How much charge puts SH¹⁶⁺'s 2pπ level at −32?

An electron in ℝ³ has H = −½Δ − λ(16/r_A + 1/r_B) in atomic units, with A and B fixed 0.25 apart. 2pπ is the lowest level with axial angular momentum 1. We enclose the coupling λ at which its energy is −32.

Bounds are rounded outwards (lower ones down, upper ones up), and the denominator ⟨P·WP⟩ is rounded down. Gaps come from the printed bounds.

Put ξ = (r_A+r_B)/0.25, η = (r_B−r_A)/0.25 and ψ = (x+iy)e^(−ξ)P(ξ,η), with AB along z. Times 2r_Ar_B, the equation becomes LP = λWP, with W = 4.25ξ + 3.75η ≥ 0.5 and
LP = −(ξ²−1)(P_ξξ − 2P_ξ) − 4ξ(P_ξ − P) − (1−η²)(P_ηη − P) + 4ηP_η.
L is symmetric for the weight [(ξ²−1)(1−η²)]e^(−2ξ), under which ξ and η are independent, with ⟨ξ⟩ = 13/6, ⟨ξ²⟩ = 16/3, ⟨η²⟩ = 1/5, ⟨η⁴⟩ = 3/35, ⟨η⁶⟩ = 1/21, ⟨η⁸⟩ = 1/33 and ⟨η¹⁰⟩ = 3/143.

λ is the lowest eigenvalue of this problem, and Temple's bound needs a floor ρ under the second. The values of 1/λ are the eigenvalues of the attraction relative to −½Δ + 32. For one charge Z they are (1/8)Z times 1/2 (once), 1/3, 1/4, …, from hydrogen's levels at m = 1. By Weyl's inequality, the sum's second is at most A's second plus B's first. So 1/λ₂ ≤ (2)(1/3) + (1/8)(1/2), and ρ = 48/35 will do. Adding the two top ones already gives λ ≥ 16/17.

L acts as
L(1) = 1 + 4ξ − η²,
L(η) = 5η + 4ξη − η³,
L(η²) = −2 + 11η² + 4ξη² − η⁴,
L(η³) = −6η + 19η³ + 4ξη³ − η⁵,
so P = 15 + 14η + 7η² + 2η³ has LP = 1 + 60ξ + 58η + 56ξη + 62η² + 28ξη² + 24η³ + 8ξη³ − 7η⁴ − 2η⁵ and WP = 63.75ξ + 56.25η + 59.5ξη + 52.5η² + 29.75ξη² + 26.25η³ + 8.5ξη³ + 7.5η⁴.
Then ⟨P·LP⟩/⟨P·WP⟩ ≈ 3163.625/3306.506, the mean, is between 0.95678 and 0.95679, so λ ≤ 0.95679. The residual f = LP − 0.96WP is
1 − 1.2ξ + 4η − 1.12ξη + 11.6η² − 0.56ξη² − 1.2η³ − 0.16ξη³ − 14.2η⁴ − 2η⁵.
Averaged over η, f² is about 7.075 − 7.047ξ + 2.018ξ², and its exact coefficients give ⟨f²⟩ ≤ 2.58. The variance is at most ⟨f²/W⟩/⟨P·WP⟩, and W ≥ 0.5 puts that under 2.58/(0.5×3306.506) ≤ 0.00157. Temple's bound, mean − variance/(ρ − mean), is λ ≥ 0.95678 − 0.00157/(48/35 − 0.95679) ≥ 0.9529.

Goerisch's device recovers what W ≥ 0.5 wastes: for any polynomial w, ⟨f²/W⟩ ≤ 2⟨fw⟩ − ⟨Ww²⟩ + ⟨(f−Ww)²⟩/0.5. From 5.16 at w = 0, the best w of degrees (0,1) in ξ and η gives 3.03 (λ ≥ 0.95456), (1,2) gives 1.72 (λ ≥ 0.95552), (1,4) gives 0.479 (λ ≥ 0.95643), (2,6) gives 0.269 (λ ≥ 0.95658) and (4,8) gives 0.223 (λ ≥ 0.95661).

At w = 0, dropping any term but the 15 from 15 + 14η + 7η² + 2η³ leaves only λ ≤ 1.03 without 14η, [0.506, 0.966] without 7η² and [0.924, 0.958] without 2η³.

Lehmann's method maximizes Temple's bound over all P of given degrees in ξ and η, still with ρ = 48/35. The small w has the same degrees as P, and the large w, which the gap refers to, one more in ξ and two more in η. Each row raises whichever degree turns out to help more.
degrees | λ ≥ (small w) | λ ≥ (large w) | λ ≤ | gap/λ | time
(0,0) | none | 0.814 | 1.029 | 22% | 2 ms
(0,1) | 0.816 | 0.943 | 0.964 | 2.2% | 4 ms
(0,2) | 0.9436 | 0.9551 | 0.9571 | 0.21% | 9 ms
(0,3) | 0.95507 | 0.95647 | 0.95677 | 0.031% | 10 ms
(1,3) | 0.956378 | 0.956637 | 0.956724 | 0.0091% | 30 ms
(1,4) | 0.956568 | 0.956680 | 0.956719 | 0.0041% | 40 ms
(2,4) | 0.9566831 | 0.9567070 | 0.9567157 | 0.00091% | 70 ms
(3,4) | 0.9567041 | 0.9567126 | 0.9567155 | 0.00030% | 0.2 s
(4,4) | 0.9567085 | 0.9567139 | 0.9567154 | 0.00016% | 0.3 s

By scaling, charges 16 and 1 at the distance 0.25λ have the energy (−32)/λ². By the virial theorem, distance times energy falls as they part, so SH¹⁶⁺ at 0.25 has 2pπ below (−32)/0.956716 ≤ −33.44.